The electron repulsion of FNS from energy bounds alone

FNS lies in the yz plane, with z pointing from N to S and F on the +y side. It has F–N = 1.41 Å, N–S = 1.56 Å and ∠FNS = 112°. Ĥ is the Coulomb Hamiltonian of 18 electrons (14 more are frozen) in 11 orbitals: 7a′² 8a′² 9a′² 10a′² 2a″² 11a′² 12a′² 3a″² 13a′² of Hartree–Fock (RHF) in cc-pVDZ, and the lowest 2 of the 3 virtual combinations closest to the STO-3G space. Its rounded integrals define a finite-basis problem, not the continuum one. Energies are in mEh, with totals counted from E(RHF) = −551.275 Eh. The Fock levels are 7a′ −1641 (83% on F), 8a′ −1231 (52% on N), 9a′ −875 (42% on S), 10a′ −715 (73% on F), 2a″ −702 (83% on F), 11a′ −682 (41% on S), 12a′ −540 (49% on N), 3a″ −484 (49% on S), 13a′ −405 (84% on S), 4a″ 56 and 14a′ 317 (55% on N). Percentages are uncertified weights of orbitals on atoms and, below, of vectors in excitations i → a of the RHF determinant (only the largest are listed).

ψ is the lowest of 642 ¹A′ states (in Cs), and A is the electron repulsion, Σ1/r_ij over pairs of the 18 active electrons (in Eh). Operators are projected on these states. Enclose ⟨A⟩ in ψ from the concavity of the lowest energy of Ĥ + λA, using a sharp floor under the second level and these trial states, found anew at each λ in fixed orbitals: Ritz vectors in the Hartree–Fock determinant's Krylov spaces. Bounds are rounded outwards. Widths are taken from the printed bounds; other table entries, intermediate steps and diagnostics use unrounded values.

As exceptions, the worked example's bounds on ⟨A⟩, its δ, each λ* and ratios quoted in the text come from the printed numbers. The Ritz bound U is rounded up, and Temple's L down.

The RHF value is 61.3. A's spectrum lies between A₋ = 57.2 and A₊ = 72. With ψ as a trial state, the lowest ¹A′ level of Ĥ + λ(A − 61.3) obeys E₀(λ) ≤ E₀(0) + λ(⟨A⟩ − 61.3). So ⟨A⟩ is enclosed by a Ritz bound U ≥ E₀(0) and Temple's L = E − σ²/(β − E) ≤ E₀(±λ), where E and σ are a trial state's mean energy and spread. β is the second level (at λ = 0, 41% 13a′² → 4a″²) rounded down, and is proved by an untimed Cholesky factorization after lifting the lowest state. λ is in mEh per Eh.

Krylov 6 (6 functions) has U = −91.46. At λ = 20, L = −95.810 − 22.580²/(186 + 95.810) ≈ −97.62, so ⟨A⟩ ≥ 61.3 + (−97.62 + 91.46)/20 ≈ 60.99. At λ = −20, L = −90.321 − 23.911²/(166 + 90.321) ≈ −92.56, so ⟨A⟩ ≤ 61.3 + (−91.46 + 92.56)/20 ≈ 61.36.
λ | E | σ | β | L | ⟨A⟩
−100 | −123.60 | 44.0 | 81 | −133.07 | ≤ 61.72
−50 | −95.17 | 27.3 | 142 | −98.32 | ≤ 61.44
−20 | −90.32 | 23.9 | 166 | −92.56 | ≤ 61.36
−10 | −90.48 | 23.3 | 173 | −92.54 | ≤ 61.41
−5 | −90.87 | 23.1 | 176 | −92.87 | ≤ 61.59
0 | −91.46 | 22.9 | 178 | −93.41 | –
5 | −92.26 | 22.7 | 181 | −94.15 | ≥ 60.76
10 | −93.25 | 22.6 | 183 | −95.11 | ≥ 60.93
20 | −95.81 | 22.6 | 186 | −97.62 | ≥ 60.99
50 | −107.91 | 24.3 | 172 | −110.03 | ≥ 60.92
100 | −141.85 | 37.2 | 123 | −147.09 | ≥ 60.74

Summed over excited states, the uncertified curvature −E₀″(0) is χ = 2×0.447²/389 (37% 2a″ → 4a″) + 2×0.580²/438 (24% 10a′ → 14a′) + 2×0.424²/512 (18% 3a″² → 4a″²) + 2×0.503²/677 (29% 11a′ → 14a′) + … ≈ 0.00815. If the uncertainty δ = U − L(0) = 1.95 and χ stayed constant, ±λ would give a width of 2δ/λ + χλ, which is least, 0.36, at λ* = √(3.90/0.00815) ≈ 22. Of the actual 0.37, rounding aside, about 45% comes from curvature, 44% from the errors of L and the rest from the error of U.

For each trial space, trying round λ in a range set by λ*, the excitation gap and A's spread, and with the width in units of 0.143, the distance from RHF's 61.304 to the uncertified true 61.161:
trial | dimension | ms each | δ | λ* | best λ tried | lower | upper | width
RHF | 1 | <0.1 | 640 | 400 | ±100 | A₋ | A₊ | 100
Krylov 2 | 2 | 0.5 | 110 | 160 | ±100 | 58.9 | 64.2 | 37
Krylov 4 | 4 | 0.9 | 19 | 68 | ±50 | 60.5 | 61.9 | 9.8
Krylov 6 | 6 | 1 | 1.9 | 22 | ±20 | 60.99 | 61.36 | 2.6
Krylov 8 | 8 | 2 | 0.36 | 9.4 | ±10 | 61.08 | 61.25 | 1.2
Krylov 12 | 12 | 3 | 0.022 | 2.3 | ±2 | 61.142 | 61.181 | 0.27
Krylov 16 | 16 | 3 | 0.00054 | 0.36 | ±0.5 | 61.1582 | 61.1645 | 0.044

From Krylov 6 to Krylov 16, δ shrinks 3500-fold and the width 59-fold. The RHF value, 61.30402, is first excluded by Krylov 8, and Krylov 16 proves that correlation in this space lowers ⟨A⟩ by 0.1395 to 0.1459 Eh.

Varying F–N, with new orbitals but λ kept near its best value above, Krylov 16 gives:
F–N | RHF value | β − U | δ | λ | lower | upper
1.20 Å | 63.53 | 289 | 0.0013 | ±0.5 | 63.5028 | 63.5122
1.41 Å | 61.3 | 270 | 0.00054 | ±0.5 | 61.1582 | 61.1645
1.60 Å | 59.62 | 211 | 0.0018 | ±0.5 | 59.417 | 59.430
1.90 Å | 57.47 | 133 | 0.045 | ±2 | 57.092 | 57.156
2.30 Å | 55.22 | 68 | 0.11 | ±2 | 54.54 | 54.68

So ⟨A⟩ falls at each step from 1.20 Å to 2.30 Å.